Heat-bath dynamics of sequences of 3 letters with forbidden neighbours

Each site of an infinite chain holds one of a, b, c. There may be no string bb or ca. A configuration's weight has a factor 2 for each b. At rate 1 each site is redrawn given all the others. Bound the generator's gap Δ in equilibrium.

All bounds are rounded outwards (lower ones down, upper ones up). The percentage width comes from the printed bounds, as does the percentage after “at least”, which is rounded down.

Minus the generator is H = Σhᵢ, with projectors hᵢ = 1 − (conditional average over site i). In each context, with a dot for that site, the odds of a:b:c are
1:2:0 in a·a
1:0:1 in a·b b·b b·c
1:2:1 in a·c
0:2:1 in c·c
Elsewhere its value is forced.
The moves connect all fillings of 4 or more sites, so only constants are invariant.

Path coupling gives Δ ≥ κ if a one-site difference between two copies always heals faster, by κ, than it spreads. The same update rule extends to forbidden configurations, so the copies may pass through those. The difference heals at rate 1, and spreads at the total variation by which it shifts a neighbour's law. When the site beyond is a, b, c, that is:
difference | left | right | worst total
a/b | 2/3, 1/2, 1 | 2/3, 0, 1/2 | 5/3
a/c | 1/4, 1/2, 1/3 | 1/3, 1/2, 1/4 | 1
b/c | 1/2, 0, 2/3 | 1, 1/2, 2/3 | 5/3
So κ = 1 − 5/3 = −2/3, which fails.

H² is H plus anticommutators, and only nearby ones can be negative. They obey {hᵢ,hⱼ} ≥ −c(hᵢ + hⱼ), with c the largest canonical correlation below 1 between the two sites, given the rest. The leading cases, one for each nonzero value:
context | joint weights | c²
a··a | [[1,2,0], [2,0,0], [0,2,0]] | 11/18
a··b | [[1,0,1], [2,0,2], [0,0,1]] | 1/8
a··c | [[1,2,1], [2,0,2], [0,2,1]] | 144x² − 57x + 1 = 0, x = (19 + 3√33)/96
b··a | [[1,2,0], [0,0,0], [0,2,0]] | 2²/(3·2·1·4) = 1/6
b··b | [[1,0,1], [0,0,0], [0,0,1]] | 1²/(2·1·1·2) = 1/4
So c ≤ 0.782: H² ≥ (1 − 2c)H has coefficient −0.564 and fails.

The transfer matrix on a, b, c is [[1,2,1], [1,0,1], [0,2,1]]. From x³ − 2x² − 3x + 2 = 0 its top eigenvalue is 2.814, with left vector (1, 1.814, 1.551) and right (1, 0.5845, 0.6446). Unrounded, these give P(aa) = 0.116, P(ab) = 0.136, P(ac) = 0.0749, P(ba) = 0.211, P(bc) = 0.136, P(cb) = 0.211, P(cc) = 0.116, which add up to 1 before rounding.

Upper bounds. A test function Σₓe^(ikx)uₓ gives Δ ≤ f/S, its Dirichlet form over its variance, per site. Below, [w] is 1 where the string w occurs and 0 elsewhere. For u = [b] at k = π, f sums probability × rate × |change|² over one direction of each move that contributes: a(b→a)a 0.082560 × 1/3 × 1; a(b→a)c 0.053217 × 1/4 × 1; a(c→b)c 0.026609 × 1/2 × 1; c(c→b)c 0.041280 × 2/3 × 1. S is the Fourier sum of the covariances at all distances, and both come from unrounded values. The best few distinct bounds from each length of string, with k the best multiple of π/2 or π/3 for each u:
u | mean | covariance at distance 0, 1, … | k | S | f | Δ ≤
[a] | 0.327 | 0.220, 0.00935, 0.0170 | 0 | 0.2685 | 0.1395 | 0.520
[b] | 0.346 | 0.226, −0.120, 0.0550 | π | 0.678 | 0.0816 | 0.121
[a] − [b] | −0.0196 | 0.673, −0.231, 0.127 | π | 1.61 | 0.303 | 0.189
[a] − [c] | 0 | 0.654, 0.157, 0.0132 | 0 | 1.014 | 0.4763 | 0.470
[ab] | 0.136 | 0.117, −0.0184, 0.0159 | π | 0.2106 | 0.1220 | 0.580
[ba] | 0.211 | 0.166, −0.0444, 0.00885 | π | 0.29633 | 0.095409 | 0.322
[baa] | 0.0749 | 0.0693, −0.00560, −0.00560 | π | 0.0640 | 0.0433 | 0.677
[cba] | 0.128 | 0.112, −0.0164, −0.0164 | π | 0.1227 | 0.05020 | 0.410
Optimizing u on 2, 3, 4, 5, 6 sites (4, 9, 20, 45, 101 parameters, 0.05 s) gives Δ ≤ 0.0932, 0.0706, 0.0693, 0.0692, 0.0692 at k = π.

Lower bounds. Let εₘ be the least nonzero level of m consecutive terms with the worst fixed boundary. Terms more than 1 apart commute, so their products are ≥ 0, and ‖h‖ ≤ 1. Squaring the block and adding its translates, as Knabe did, then gives Δ ≥ (mεₘ − 1)/(m − 1), which no length below makes positive. A semidefinite program also finds a γ for which H² − γH splits into positive m-term pieces and positive distant products, so Δ ≥ γ.
m | largest matrix | εₘ ≥ | that boundary | unknowns in the program | γ | seconds
2 | 7 | 0.2182 | a…a | 8 | fails (≈ −0.50) | 0.01
3 | 16 | 0.1039 | b…a | 62 | fails (≈ −0.037) | 0.02
4 | 36 | 0.0412 | c…a | 366 | 0.0389 | 0.1
5 | 81 | 0.0442 | c…a | 1983 | 0.0672 | 2
6 | 182 | 0.0518 | c…a | – | not run | 0.03
7 | 409 | 0.0527 | c…a | – | not run | 0.3

So 0.0672 ≤ Δ ≤ 0.0692, a width of 2.9% of the upper bound. The level ε₇ ≤ 0.0528, with 8, 18, 16, 16, 16, 18, 8% of its energy on successive terms, lies at least 21% below Δ: the ends put it inside the bulk gap.